Sharing the field among bonds: the XYZ model in a field on an infinite decorated chain of three sites per cell

Each site has a spin ½ with Pauli matrices X, Y, Z, and a string is a product of these. H is the sum of h over all shifts of the site numbers by multiples of 3. Enclose the ground-state energy per cell, e₀, for
  (a) h = −19X₁X₃ − 9Y₁Y₃ − Z₁Z₃ − 19X₂X₃ − 9Y₂Y₃ − Z₂Z₃ − 18X₃X₆ − 8Y₃Y₆ − 12Z₁ − 12Z₂ − 48Z₃
  (b) h = −4X₁X₃ + Y₁Y₃ − 4X₂X₃ + Y₂Y₃ − 2X₃X₆ + Y₃Y₆ − 8Z₁ − 8Z₂ − 8Z₃
  (c) h = −5X₁X₃ − 2Y₁Y₃ − Z₁Z₃ − 5X₂X₃ − 2Y₂Y₃ − Z₂Z₃ − 4X₃X₆ − Y₃Y₆ − 2Z₁ − 2Z₂ − 8Z₃
  (d) h = −9X₁X₃ − 4Y₁Y₃ − 9X₂X₃ − 4Y₂Y₃ − 9X₃X₆ − 4Y₃Y₆ − 6Z₁ − 6Z₂ − 24Z₃

Bounds are rounded outwards (lower ones down, upper ones up). Percentages come from the rounded numbers as printed.

(a) Giving each term its own lowest eigenvalue, e₀ ≥ −156. On one bond, ZZ = q = ±1 is conserved, so YY = −qXX and the second Z is q times the first. That leaves two anticommuting strings, so xXX + yYY + zZZ with fields −b and −b′ has the lowest level qz − √((x − qy)² + (b + qb′)²), listed below for q = 1 and then −1. Each site's field may be divided among its bonds so as to raise the total. Split h, up to shifts, into the left sides of
  −19X₁X₃ − 9Y₁Y₃ − Z₁Z₃ − 12Z₁ − 12Z₃ ≥ min(−1 − √(10² + 24²), 1 − √(28² + 0²)) = −27
  −19X₂X₃ − 9Y₂Y₃ − Z₂Z₃ − 12Z₂ − 12Z₃ ≥ −27
  −18X₃X₆ − 8Y₃Y₆ − 12Z₃ − 12Z₆ ≥ min(−√(10² + 24²), −√(26² + 0²)) = −26
So e₀ ≥ −80.

Both values of q tie on every bond, as these fields are tuned to make a product state exact. With ⟨Z⟩ = 2/3 and ⟨X⟩ = √5/3 on every site, ⟨h⟩ = −56·(5/9) − 2·(4/9) − 72·(2/3) = −80. The bounds meet, so e₀ = −80.

(b) Term by term, e₀ ≥ −37. Split h, up to shifts, into the left sides of
  −4X₁X₃ + Y₁Y₃ − 8Z₁ − (3/2)Z₃ ≥ min(−√(5² + (19/2)²), −√(3² + (13/2)²)) = −√461/2
  −4X₂X₃ + Y₂Y₃ − 8Z₂ − Z₃ ≥ min(−√(5² + 9²), −√(3² + 7²)) = −√106
  −2X₃X₆ + Y₃Y₆ − (5/2)Z₃ − 3Z₆ ≥ min(−√(3² + (11/2)²), −√(1² + (1/2)²)) = −√157/2
So e₀ ≥ −√106 − √157/2 − √461/2 ≥ −27.2961.

For an upper bound, take the state (unnormalized, with Z = 1 on ↑), repeated every three sites:
  7|↑↑↑⟩ + |↑↓↓⟩ + |↓↑↓⟩ on sites 1, 2 and 3, with ⟨Z₁⟩ = ⟨Z₂⟩ = 49/51, ⟨X₃⟩ = ⟨Y₃⟩ = 0, ⟨Z₃⟩ = 47/51, ⟨X₁X₃⟩ = ⟨X₂X₃⟩ = 14/51, ⟨Y₁Y₃⟩ = ⟨Y₂Y₃⟩ = −14/51
A term's mean is the product of its parts' means in the blocks. This gives ⟨h⟩ = −4·(14/51) − 14/51 − 4·(14/51) − 14/51 − 8·(49/51) − 8·(49/51) − 8·(47/51) = −1300/51 ≤ −25.4901.

Hence −27.2961 ≤ e₀ ≤ −25.4901, a gap of 7.1% of the trial energy's depth below the spectrum's mean (at 0). A ring of 12 sites gives −25.771 (uncertified).

(c) Term by term, e₀ ≥ −33. Split h, up to shifts, into the left sides of
  −5X₁X₃ − 2Y₁Y₃ − Z₁Z₃ − 2Z₁ − 2Z₃ ≥ min(−1 − √(3² + 4²), 1 − √(7² + 0²)) = −6
  −5X₂X₃ − 2Y₂Y₃ − Z₂Z₃ − 2Z₂ − 2Z₃ ≥ −6
  −4X₃X₆ − Y₃Y₆ − 2Z₃ − 2Z₆ ≥ min(−√(3² + 4²), −√(5² + 0²)) = −5
So e₀ ≥ −17.

With ⟨Z⟩ = 1/2 and ⟨X⟩ = √3/2 on every site, ⟨h⟩ = −14·(3/4) − 2·(1/4) − 12·(1/2) = −17. The bounds meet, so e₀ = −17.

(d) Term by term, e₀ ≥ −75. Split h, up to shifts, into the left sides of
  −9X₁X₃ − 4Y₁Y₃ − 6Z₁ − 6Z₃ ≥ min(−√(5² + 12²), −√(13² + 0²)) = −13
  −9X₂X₃ − 4Y₂Y₃ − 6Z₂ − 6Z₃ ≥ −13
  −9X₃X₆ − 4Y₃Y₆ − 6Z₃ − 6Z₆ ≥ −13
So e₀ ≥ −39.

With ⟨Z⟩ = 2/3 and ⟨X⟩ = √5/3 on every site, ⟨h⟩ = −27·(5/9) − 36·(2/3) = −39. The bounds meet, so e₀ = −39.